10 repelling beads joined by 14 springs

Classical beads a to j move in three dimensions. Each of the springs ab, ah, bc, bi, bj, cd, cg, de, ef, fg, fi, fj, gh, ij has the energy r²/2, and each of the 45 pairs of beads adds 1/r³, r being their distance. Springs can cross. Enclose the lowest energy E₀.

Bounds are rounded outwards (lower ones down, upper ones up), the best c down, and energies in other dimensions up. Unless stated otherwise, gaps come from the printed bounds, and shares of the gap are rounded so that they add up.

For any w > 0, 1/r³ ≥ m(w) − wr²/2 with m = (5/2)(w/3)^(3/5), and equality at w = 3/r⁵. Giving each pair a weight w leaves Σ m(w) plus a quadratic form in the positions, with the matrix Ω = L − L(w), where L is the springs' graph Laplacian and L(w) that of the weights. So Ω ⪰ 0 proves E₀ ≥ Σ m(w).

Equal weights. The degrees are 2, 4, 3, 2, 2, 4, 3, 2, 3, 3, and det(λ − L) = λ(λ − 2)²(λ − 4)²(λ² − 6λ + 4)(λ³ − 10λ² + 28λ − 20). Its lowest nonzero root, 0.7639, must cover the eigenvalue 10w of L(w), so w = 0.07639 and E₀ ≥ 12.43.

Paths. There are 14, 21, 9, 1 pairs at graph distances D = 1, 2, 3, 4. Try w = c/D⁵. By Cauchy–Schwarz a pair's r² is at most D times the sum of r² along a shortest path, so it loads each spring there by c/D⁴, shared equally among such paths. The loads, divided by c, are
bc fg: 1 + 5/16 + (7/3)/81 + (1/4)/256 = 1.3423
ab ef: 1 + 4/16 + (8/3)/81 + (3/4)/256 = 1.2859
cg: 1 + 4/16 + 1/81 = 1.2623
cd gh: 1 + 3/16 + (10/3)/81 + (1/4)/256 = 1.2296
bi bj fi fj: 1 + (5/2)/16 + (5/3)/81 + (1/4)/256 = 1.1778
ah de: 1 + 2/16 + (4/3)/81 + (1/4)/256 = 1.1424
ij: 1
Loads up to 1 keep Ω ⪰ 0, so c ≈ 0.7450. The unrounded c gives m ≈ 1.0838, 0.1355, 0.0401, 0.0169 and E₀ ≥ 18.39. Testing Ω directly allows c = 0.8462, for 19.85.

Free weights. E is convex in the Gram matrix of the beads, so its minimum in 9 dimensions is easy to find, and its unrounded distances give the best w, here rounded down.
pairs | D | r | w | m | r in 3D
ab ef | 1 | 1.366 | 0.631 | 0.9810 | 1.37
ah de | 1 | 1.314 | 0.765 | 1.1012 | 1.32
bc fg | 1 | 1.420 | 0.52 | 0.8735 | 1.43
bi bj fi fj | 1 | 1.335 | 0.708 | 1.0512 | 1.33–1.35
cd gh | 1 | 1.345 | 0.681 | 1.0270 | 1.35
cg | 1 | 1.362 | 0.639 | 0.9885 | 1.35
ij | 1 | 1.208 | 1.16 | 1.4137 | 1.19
ac eg | 2 | 2.112 | 0.0713 | 0.2652 | 2.08
ag ce | 2 | 2.039 | 0.0851 | 0.2949 | 2.04
ai aj ei ej | 2 | 2.358 | 0.0411 | 0.1905 | 2.16–2.64
bd fh | 2 | 2.517 | 0.0296 | 0.1565 | 2.55
bf | 2 | 1.824 | 0.148 | 0.4110 | 1.80
bg cf | 2 | 1.835 | 0.144 | 0.4043 | 1.83
bh df | 2 | 2.082 | 0.0766 | 0.2768 | 2.08
ch dg | 2 | 2.125 | 0.0692 | 0.2605 | 2.09
ci cj gi gj | 2 | 2.148 | 0.0655 | 0.2520 | 2.01–2.33
ad eh | 3 | 3.434 | 0.00627 | 0.0617 | 3.41
af be | 3 | 2.706 | 0.0206 | 0.1259 | 2.73
dh | 3 | 3.267 | 0.00806 | 0.0717 | 3.21
di dj hi hj | 3 | 2.743 | 0.0193 | 0.1211 | 2.47–3.10
ae | 4 | 3.717 | 0.00422 | 0.0486 | 3.72
Ω has the diagonal 0.334, 1.014, 0.659, 0.326, 0.334, 1.014, 0.659, 0.326, 0.172, 0.172, and exact elimination finds only the positive pivots 0.334, 0.607, 0.379, 0.09, 0.04, 0.04, 0.006, 0.0007, 0.006. So E₀ ≥ 21.049. Weights of 14 digits (0.01 s) give 21.062, and with the best of 150 descents in 3D,
21.062 ≤ E₀ ≤ 21.128.

Relative to the upper bound, the gap is 41% with equal weights, 13% with paths, 6.0% with the best c and 0.31% with free weights. The relaxed optimum spans 4 dimensions (numerically), with Σx² = 12.0, 6.08, 2.84, 0.730 along its principal axes. The trial has Σx² = 12.2, 6.54, 3.09. Of the gap, from unrounded values, 2.9% is the quadratic form Ω, and the tangents lose 97.1%, led by the rows of ai (36.3%), di (28.4%) and ci (25.5%). The best energies found in 1D (48.125) and in 2D (23.010) obey the same bound.